Temple's bound with a proved gap for a 16-site piece of the square lattice in the Hubbard model

The sites, with one orbital each, lie on a square grid:

 1   2   3   4
 5   6   7   8   9
    10  11      12
    13  14  15  16

The 21 nearest-neighbour bonds are 1–2–3–4, 5–6–7–8–9, 10–11, 13–14–15–16, 1–5, 2–6, 3–7, 4–8, 6–10, 7–11, 9–12, 10–13, 11–14 and 12–16. The Hamiltonian is H = −Σ tᵢⱼhᵢⱼ + U Σ nᵢ↑nᵢ↓, where hᵢⱼ = Σσ (c†ᵢσ cⱼσ + h.c.) hops along a bond. The hopping tᵢⱼ is 0.5 on 4–8, and 1 on the other bonds, with U = 6.

With three electrons and total spin 1/2, this finite lattice model has 1,360 multiplets, with energies E₀ ≤ E₁ ≤ …. We bound E₀ from both sides, using only products of the Hamiltonian with vectors.

Bounds are rounded outwards: lower ones (including Temple's ρ) down, and upper ones (the mean energies) up. Differences and percentages come from the printed numbers.

Temple's inequality says that a state with mean energy m and variance σ² gives E₀ ≥ m − σ²/(ρ − m), provided that m < ρ ≤ E₁. It follows from ⟨(H − E₀)(H − ρ)⟩ ≥ 0. A Ritz value for E₁ is an upper bound, so it can't serve as ρ. But the repulsion is positive, so no level Eⱼ falls as U grows, and at U = 0 all are known. The one-electron levels are ±2.9262, ±2.0791, ±1.8062, ±1.5100, ±1.1178, ±0.5612, ±0.4990 and ±0.0963. Listing their occupations from the lowest up, the free doublets begin:

level | occupations | energy
E₀ | 21 | −7.9315
E₁ | 201 | −7.6586
E₂ | 2001 | −7.3624
E₃ | 12 | −7.0844
E₄ | 20001 | −6.9702
E₅–E₆ | 111 | −6.8115

The free E₁ gives ρ = −7.659, but at U = 6 the best trial state has m = −7.44058539, which is above it. So start from E₂ ≥ −7.363 and raise U in steps, with the start and the steps planned from the numerical low spectrum up to the final U. Eⱼ ≥ x means that at most j levels lie below x, so finding i of them in a window under x leaves at most j − i below the window, there and at all larger U. Residuals verify each value to 10⁻⁴ (<0.01 s in all, without the planning).

U | known | eigenvalues found below that | conclusion
3 | E₂ ≥ −7.363 | −7.3680 | E₁ ≥ −7.369

So ρ = −7.369 is valid at U = 6. The trial states are Lanczos vectors grown from the free ground doublet, which has Σ⟨nᵢ↑nᵢ↓⟩ = 0.0030 + 0.0194 + 0.0137 + 0.0007 + 0.0037 + 0.0413 + 0.0355 + 0.0017 + 2×0.0001 + 0.0166 + 0.0218 + 0.00003 + 0.0048 + 0.0110 + 0.0009 ≈ 0.1743, and so m ≈ −7.9315 + 6×0.1743. The tridiagonal matrix begins with −6.89, 3.64, −0.46, −0.10, 1.49 on its diagonal and 2.28, 2.81, 3.25, 3.97 beside it. Lehmann's bound is Temple's for the vector of the same Krylov space that makes it highest. Widths are shares of the 0.556 that m gains in all.

Lanczos steps | m ≥ E₀ | σ² | ρ − m | Temple | width | Lehmann | width
0 | −6.885 | 5.18 | −0.484 | no bound | – | no bound | –
1 | −7.356 | 0.324 | −0.013 | no bound | – | no bound | –
2 | −7.40849 | 0.0856 | 0.03949 | −9.58 | 391% | −9.20 | 322%
3 | −7.42358 | 0.0418 | 0.05458 | −8.19 | 138% | −7.92 | 89%
4 | −7.430 | 0.0205 | 0.061 | −7.77 | 61% | −7.63 | 36%
6 | −7.4359 | 0.00720 | 0.0669 | −7.55 | 21% | −7.485 | 8.8%
8 | −7.438 | 0.00283 | 0.069 | −7.480 | 7.6% | −7.455 | 3.1%
10 | −7.4390 | 0.00173 | 0.0700 | −7.464 | 4.5% | −7.4457 | 1.2%
12 | −7.4398 | 0.00152 | 0.0708 | −7.462 | 4.0% | −7.4435 | 0.67%
15 | −7.4404 | 0.000389 | 0.0714 | −7.4459 | 0.99% | −7.4419 | 0.27%
20 | −7.44057 | 0.000031 | 0.07157 | −7.44101 | 0.079% | −7.44071 | 0.025%
25 | −7.44058539 | 0.00000055 | 0.07158539 | −7.440594 | 0.0015% | −7.440590 | 0.00083%

Taking E₀ ≈ −7.44058539, after six steps the upper bound is off by 0.0047 and Temple's by 0.11. The inequality allows the admixed states to sit at ρ, 0.0716 above E₀, while their typical excitation energy σ²/(m − E₀) is 0.00720/0.0047 ≈ 1.5. The numerical E₁ ≈ −7.244 in place of ρ would narrow Temple's last bracket by a factor of 2.75. Temple's last bound is −7.440594, and Lehmann's best gives −7.440590 ≤ E₀ ≤ −7.44058539. This doublet is nondegenerate, with the next at least 0.07158539 higher.